The order of levels in a quadratic potential with a 1/r³ core in three dimensions

(a) A particle in three dimensions has H = −∇² + V with V = 9r² + 2/r³ (ħ²/2m = 1). Let E(n, ℓ) be the level with n radial nodes and angular momentum ℓ ≥ 0. Place E(1, 1) among the nodeless levels E(0, ℓ).
(b) As in (a), with V = 9r² + 9/r³.

Bounds are rounded outwards (lower ones down, upper ones up). Percentages come from the rounded numbers as printed.

(a) Sector ℓ = 1. Writing ψ = rYf(r), with Y a spherical harmonic, makes f a radial function in 5 dimensions, with ∇²f = f″ + 4f′/r and weight r⁴. The isotonic potential V₀ = 9r² + 45/(16r²) has levels eₙ = 3(4n + 13/2). Since
  r³(V − V₀ + 5/6) = 5r³/6 − 45r/16 + 2 = (5/6)r(r − 1)² + (5/3)(r − 35/32)² + 19/3072 ≥ 0
min–max gives E(1, 1) ≥ 63/2 − 5/6 = 92/3.

Take φ = r⁵ e^(−7r) and the orthogonal χ = (r − 15/14)φ. Matrix elements are taken as (g, Hh) = ∫(g′h′ + Vgh). Averaging over the normalized φ², ⟨rⁿ⁺¹⟩/⟨rⁿ⟩ = (n + 15)/14, so ⟨1/r³⟩ = 49/39, ⟨1/r²⟩ = 14/13, ⟨1/r⟩ = 1, ⟨r⟩ = 15/14, ⟨r²⟩ = 60/49, ⟨r³⟩ = 510/343 and ⟨r⁴⟩ = 4590/2401. Then
  (φ, Hφ) = ⟨9r² + 49 − 70/r + 25/r² + 2/r³⟩ = 540/49 + 49 − 70 + 350/13 + 98/39 = 37181/1911
  (φ, Hχ) = ⟨9r³ − 135r²/14 + 49r − 259/2 + 105/r − 347/(14r²) − 15/(7r³)⟩ = 4590/343 − 4050/343 + 105/2 − 259/2 + 105 − 347/13 − 35/13 = 846/4459
  (χ, Hχ) = ⟨9r⁴ − 135r³/7 + 11629r²/196 − 189r + 1029/4 − 1997/(14r) + 4785/(196r²) + 225/(98r³)⟩ = 41310/2401 − 68850/2401 + 174435/2401 − 405/2 + 1029/4 − 1997/14 + 4785/182 + 75/26 = 43943/17836
  ‖χ‖² = ⟨r² − 15r/7 + 225/196⟩ = 60/49 − 225/98 + 225/196 = 15/196
The Ritz values solve (E − 37181/1911)(E − 43943/1365) = 954288/2028845, so E(0, 1) ≤ 6327/245 − √((60848/9555)² + 954288/2028845) < 19.42 and E(1, 1) ≤ 6327/245 + √((60848/9555)² + 954288/2028845) < 32.23.

Sector ℓ = 3, where ψ = r³f(r) times a harmonic and the weight is r⁸. Take f = φ = r³ e^(−6r), so that f′/φ = 3/r − 6. Averaging over the normalized φ², ⟨rⁿ⁺¹⟩/⟨rⁿ⟩ = (n + 15)/12, so ⟨1/r³⟩ = 72/91, ⟨1/r²⟩ = 72/91, ⟨1/r⟩ = 6/7 and ⟨r²⟩ = 5/3. Then
  kinetic = ⟨36 − 36/r + 9/r²⟩ = 36 − 216/7 + 648/91 = 1116/91
  potential = ⟨9r² + 2/r³⟩ = 15 + 144/91 = 1509/91
and E(0, 3) ≤ 1116/91 + 1509/91 = 375/13 < 28.85.

Sector ℓ = 4, where ψ = r⁴f(r) times a harmonic and the weight is r¹⁰. Here H ≥ inf U with U = V + div W − W² and div W = W′ + 10W/r. For W = 23r/8,
  div W = 253/8 and W² = 529r²/64
  U = 47r²/64 + 253/8 + 2/r³
  r³(U − 135/4) = 47r⁵/64 − 17r³/8 + 2 = r(r − 4/3)²(47r²/64 + 47r/24 + 43/24) + (35/27)(r − 43/35)² + 41/945 ≥ 0
so E(0, 4) ≥ 135/4 = 33.75.

So E(0, 3) < E(1, 1) < E(0, 4), with 30.66 ≤ E(1, 1) ≤ 32.23, a width of 12% of its numerical height above E(0, 1). Numerically (uncertified), E(1, 1) ≈ 31.869, E(0, 1) ≈ 19.282, E(0, 3) ≈ 28.618 and E(0, 4) ≈ 34.130.

(b) Sector ℓ = 1. Writing ψ = rYf(r), with Y a spherical harmonic, makes f a radial function in 5 dimensions, with ∇²f = f″ + 4f′/r and weight r⁴. Let ξ = P exp(−∫W dr) have one node. States that vanish at ξ's node form a subspace of codimension one, on which Barta's argument works on each side, so E(1, 1) ≥ inf U with U = Hξ/ξ = V + div W − W² + (2WP′ − ∇²P)/P and div W = W′ + 4W/r. W is chosen to cancel the pole, and primes mean d/dr. Take P = r − 19/15 and W = 3r − 211/(75r). Then
  2WP′ − ∇²P = 6r − 722/(75r) = (6 + 38/(5r))(r − 19/15)
  V + div W − W² = 797/25 − 91996/(5625r²) + 9/r³
  U = 947/25 + 38/(5r) − 91996/(5625r²) + 9/r³
  r³(U − 189/5) = 2r³/25 + 38r²/5 − 91996r/5625 + 9 = (r − 5/4)²(2r/25 + 19/5) + 4(r − 7/8)² + 907r/45000 ≥ 0
so E(1, 1) ≥ 189/5 = 37.8.

Take φ = r⁸ e^(−8r) and the orthogonal χ = (r − 21/16)φ. Averaging over the normalized φ², ⟨rⁿ⁺¹⟩/⟨rⁿ⟩ = (n + 21)/16, so ⟨1/r³⟩ = 512/855, ⟨1/r²⟩ = 64/95, ⟨1/r⟩ = 4/5, ⟨r⟩ = 21/16, ⟨r²⟩ = 231/128, ⟨r³⟩ = 5313/2048 and ⟨r⁴⟩ = 15939/4096. Then
  (φ, Hφ) = ⟨9r² + 64 − 128/r + 64/r² + 9/r³⟩ = 2079/128 + 64 − 512/5 + 4096/95 + 512/95 = 64077/2432
  (φ, Hχ) = ⟨9r³ − 189r²/16 + 64r − 220 + 240/r − 75/r² − 189/(16r³)⟩ = 47817/2048 − 43659/2048 + 84 − 220 + 192 − 960/19 − 672/95 = 2203/5120
  (χ, Hχ) = ⟨9r⁴ − 189r³/8 + 20353r²/256 − 312r + 2193/4 − 801/(2r) + 693/(8r²) + 3969/(256r³)⟩ = 143451/4096 − 1004157/16384 + 4701543/32768 − 819/2 + 2193/4 − 1602/5 + 5544/95 + 882/95 = 9977499/3112960
  ‖χ‖² = ⟨r² − 21r/8 + 441/256⟩ = 231/128 − 441/128 + 441/256 = 21/256
The Ritz values solve (E − 64077/2432)(E − 475119/12160) = 4853209/2150400, so E(0, 1) ≤ 49719/1520 − √((77367/12160)² + 4853209/2150400) < 26.18 and E(1, 1) ≤ 49719/1520 + √((77367/12160)² + 4853209/2150400) < 39.25.

Sector ℓ = 4, where ψ = r⁴f(r) times a harmonic and the weight is r¹⁰. Take f = φ = r^(15/2) e^(−9r), so that f′/φ = 15/(2r) − 9. Averaging over the normalized φ², ⟨rⁿ⁺¹⟩/⟨rⁿ⟩ = (n + 26)/18, so ⟨1/r³⟩ = 243/575, ⟨1/r²⟩ = 27/50, ⟨1/r⟩ = 18/25 and ⟨r²⟩ = 13/6. Then
  kinetic = ⟨81 − 135/r + 225/(4r²)⟩ = 81 − 486/5 + 243/8 = 567/40
  potential = ⟨9r² + 9/r³⟩ = 39/2 + 2187/575 = 26799/1150
and E(0, 4) ≤ 567/40 + 26799/1150 = 172401/4600 < 37.48.

Sector ℓ = 5, where ψ = r⁵f(r) times a harmonic and the weight is r¹². Here H ≥ inf U with U = V + div W − W² and div W = W′ + 12W/r. For W = 8r/3,
  div W = 104/3 and W² = 64r²/9
  U = 17r²/9 + 104/3 + 9/r³
  r³(U − 83/2) = 17r⁵/9 − 41r³/6 + 9 = r(r − 3/2)²(17r²/9 + 17r/3 + 71/12) + 5(r − 4/3)² + r/48 + 1/9 ≥ 0
so E(0, 5) ≥ 83/2 = 41.5.

So E(0, 4) < E(1, 1) < E(0, 5), with 37.80 ≤ E(1, 1) ≤ 39.25, a width of 11% of its numerical height above E(0, 1). Numerically (uncertified), E(1, 1) ≈ 39.008, E(0, 1) ≈ 26.114, E(0, 4) ≈ 37.430 and E(0, 5) ≈ 42.448.